A one-dimensional cluster ABC with contact forces

The real line holds one particle A of mass 1, one particle B of mass 1 and one particle C of mass 3. H = Σpᵢ²/2mᵢ + Σgᵢⱼδ(xᵢ − xⱼ) over three pairs (ħ = 1), where g(AB) = 0, g(AC) = −2 and g(BC) = −1. Is ABC stable, and where is the bottom E of its spectrum?

Decimal bounds, including those on the margin of stability, are rounded outwards (lower ones down, upper ones up). Percentages come from the printed bounds.

A pair of reduced mass μ has the cusp exp(−κ|x|), with κ = −μg: κ(AB) = 0 × 1/2 = 0, κ(AC) = 2 × 3/4 = 3/2 and κ(BC) = 1 × 3/4 = 3/4. So AC is bound at −½ × 3/2 × 2 = −3/2 and BC is bound at −½ × 3/4 × 1 = −3/8.

Hall–Post: the internal kinetic energy is the sum of the pairs' relative ones with weights (mᵢ + mⱼ)/5, and each weight divides that pair's energy. That gives E ≥ −(3/2)/(4/5) − (3/8)/(4/5) = −75/32 ≥ −2.3438.

Barta: E is at least the least Hψ/ψ of any positive ψ. The product ψ of the three cusps cancels every δ, and decays in each gap at the rate a = Σκ of the pairs spanning it. With vᵢ = −∂ᵢ ln ψ/mᵢ, the three orderings up to reflection have
ordering | a | v | Hψ/ψ = −Σ½mv² | probability
ABC | 3/2, 9/4 | −3/2, −3/4, 3/4 | −9/8 − 9/32 − 27/32 = −9/4 | 1/6
ACB | 3/2, 3/4 | −3/2, 1/4, 3/4 | −9/8 − 3/32 − 9/32 = −3/2 | 1/2
BAC | 3/4, 9/4 | −3/4, −3/2, 3/4 | −9/32 − 9/8 − 27/32 = −9/4 | 1/3
The least value, in ABC and BAC, proves E ≥ −9/4 = −2.2500. The probabilities go as 1/Πa, and averaging gives E ≤ −15/8 = −1.8750.

The v need not be a gradient. Squaring ∂ᵢ + mᵢvᵢ proves E ≥ −max Σ½mv² whenever the separation speeds of two neighbours, before and after their exchange, add up to at least −2g: 0 for AB, 4 for AC and 2 for BC. The optimum rounds to this, with v reversed and negated in mirror images.
ordering | v | Σ½mv²
ABC | −1.37, −0.71, 0.69 | 1.90465
ACB | −1.68, 0.27, 0.87 | 1.899
BAC | −0.7, −1.36, 0.69 | 1.88395
In ACB, for instance, AC has 1.95 + 2.05 = 4 with CAB and CB has 0.6 + 1.4 = 2 with ABC. Hence E ≥ −1.90465.

For an upper bound, let the rate in a gap depend freely on the two groups that it separates: a = 1.6 for A–BC, 0.8 for B–AC and 2.2 for C–AB.
ordering | probability | v | Σ½mv² | contacts Σga
ABC | 0.1739 | −1.6, −0.6, 11/15 | 2.267 | −2.2
ACB | 0.4783 | −1.6, 4/15, 0.8 | 1.707 | −3.2 − 0.8 = −4
BAC | 0.3478 | −0.8, −1.4, 11/15 | 2.107 | −4.4
The unrounded entries give E ≤ −1.8828, and sums of 3, 8 and 24 such functions give −1.8852, −1.8873 and −1.8876 (0.38 s).

Against E ≤ −1.8876, relative gaps are 24% for Hall–Post, 19% for Barta and 0.37% for the unrounded v, whose bound is −1.8946 (6 ms). Uncertified, the optimum's multipliers (and the trial state) give probability 0.448 (0.467) to ACB, 0.363 (0.353) to BAC and 0.189 (0.180) to ABC, while ⟨δ⟩ is 0.51 (0.54) for AB, 1.50 (1.50) for AC and 0.78 (0.77) for BC.

Thresholds are −3/2 for B + AC, −3/8 for A + BC and 0 for C + AB. So ABC is stable, by at least 0.3876 and at most 0.3946, against B + AC.